Sum-rule bounds on the polarizability of beryllium oxide

Beryllium oxide, BeO, has a bond of 1.33 Å, with z pointing from Be to O. Ĥ is the Coulomb Hamiltonian of 8 electrons (4 more are frozen) in 8 orbitals: 3σ² 4σ² 1π⁴ of Hartree–Fock (RHF) in aug-cc-pVDZ, and the 4 virtual combinations spanning their coupled response to an electric field along z. Its rounded integrals define a finite-basis problem, not the continuum one. Energies are in Eh, with totals counted from E(RHF) = −89.420 Eh. The Fock levels are 3σ −1.158 (80% on O), 4σ −0.464 (95% on O), 1π −0.390 (80% on O), v₁ 0.001 (97% on Be), v₂ 0.168 and v₃ 0.659. Percentages are uncertified weights of orbitals on atoms and, below, of vectors in excitations i → a of the RHF determinant (only the largest are listed).

ψ is the lowest of 492 ¹A₁ states (in C₂v). An excited state n, at ω above it, has strength s = |⟨n|Z|ψ⟩|², where Z sums the electrons' coordinates. Bound α_zz = 2Σs/ω in atomic units, from the sums m_k = Σsωᵏ, which are expectation values in ψ, and a sharp floor under ω. Bounds are rounded outwards. Widths are taken from the printed bounds; other table entries, intermediate steps and diagnostics use unrounded values.

Z takes ψ into 491 excited ¹A₁ states, as 70% 1π → v₂, 20% 4σ → v₁ and 6.0% 4σ → v₃. The lowest (90% 4σ → v₁) has ω ≥ Δ = 0.174. Both ψ and Δ come from an untimed diagonalization, and are then verified. The sums are m₀ = 4.25789, m₁ = 1.51485, m₂ = 0.636604 and m₃ = 0.362493. Putting every ω at Δ gives Unsöld's α_zz ≤ 2m₀/Δ = 8.5158/0.174 ≈ 49.0. The mean is a₁ = m₁/m₀ = 0.35577, so by convexity α_zz ≥ 8.5158/0.35577 ≈ 23.9. With the variance b₁² = m₂/m₀ − a₁² ≈ 0.02294, the worst case is a 2×2 matrix with elements a₁, b₁ and a* that has one level at Δ. That needs a* = 0.174 + 0.02294/(0.35577 − 0.174) ≈ 0.3002, so α_zz ≤ 8.5158/(0.35577 − 0.02294/0.3002) ≈ 30.5. From m₃ the true element is a₂ ≈ 1.037, and 8.5158/(0.35577 − 0.02294/1.037) ≈ 25.5 is a lower bound again. In general the sums through m_2k fix k Lanczos steps, and α_zz = 2m₀/(a₁ − b₁²/(a₂ − b₂²/…)). As the derivatives of 1/ω alternate in sign, this is too low when cut off after a_k (Gauss), and too high when closed by the a* that puts a pole at Δ (Radau):
k | a_k | b_k | a* | α_zz ≥ | ≤ | width/middle
1 | 0.3558 | 0.1514 | 0.3002 | 23.9 | 30.5 | 24%
2 | 1.037 | 0.6600 | 0.7653 | 25.5 | 27.8 | 8.6%
3 | 1.763 | 0.8931 | 0.9732 | 26.06 | 26.96 | 3.4%
4 | 1.824 | 1.172 | 1.788 | 26.33 | 26.80 | 1.8%
5 | 2.403 | 1.247 | 2.701 | 26.57 | 26.77 | 0.75%
6 | 3.607 | 1.620 | 3.073 | 26.692 | 26.760 | 0.25%
7 | 4.402 | 2.011 | 3.218 | 26.732 | 26.758 | 0.097%
8 | 4.518 | 2.045 | 3.391 | 26.7475 | 26.7566 | 0.034%
9 | 5.404 | 2.446 | 3.147 | 26.7521 | 26.7561 | 0.015%

The 9 steps take 2 ms. At k = 2, Gauss puts the rounded strengths 4.074 at 0.324 and 0.184 at 1.069, and Radau 1.005 at 0.174, 3.214 at 0.398 and 0.039 at 1.586. The uncertified spectrum's main lines are 0.535 at 0.175 (90% 4σ → v₁), 3.47 at 0.346 (91% 1π → v₂) and 0.0936 at 0.767 (48% 4σ → v₃). Radau's pole at Δ gives 42% of its bound, and the real level 23% of α_zz. The upper side has 45% of the unrounded slack. The oscillator strengths sum to 2m₁ = 3.03, against 8 active electrons.

For comparison, coupled Hartree–Fock with all electrons and all of aug-cc-pVDZ gives α_zz = 20.2 (uncertified). At a frequency ν < 0.174, 2/ω becomes 1/(ω − ν) + 1/(ω + ν). At k = 9, the ν² coefficient of α_zz lies in [367.0, 368.5], and α_zz(ν) in:
ν | k = 1 | k = 2 | k = 9
0.052 | [24.4, 32.6] | [26.1, 29.2] | [27.8070, 27.8159]
0.1 | [25.9, 40.9] | [28.1, 34.6] | [31.531, 31.579]
0.16 | [30.0, 141.6] | [33.6, 94.2] | [61.9, 65.4]

Changing Be–O from 1.33 Å, with new orbitals:
Be–O | Δ | m₀ | a₁ | b₁ | α_zz at k = 1 | at k = 9
1.20 Å | 0.259 | 3.762 | 0.4006 | 0.133 | [18.7, 21.3] | [19.7162, 19.7168]
1.60 Å | 0.106 | 5.464 | 0.2029 | 0.244 | [53.8, 90.9] | [88.903, 88.943]
1.80 Å | 0.119 | 5.060 | 0.2781 | 0.274 | [36.3, 67.0] | [64.232, 64.323]
2.10 Å | 0.170 | 5.592 | 0.2598 | 0.227 | [43.0, 58.8] | [57.572, 57.586]

So α_zz is higher at 1.60 Å than at any other value shown.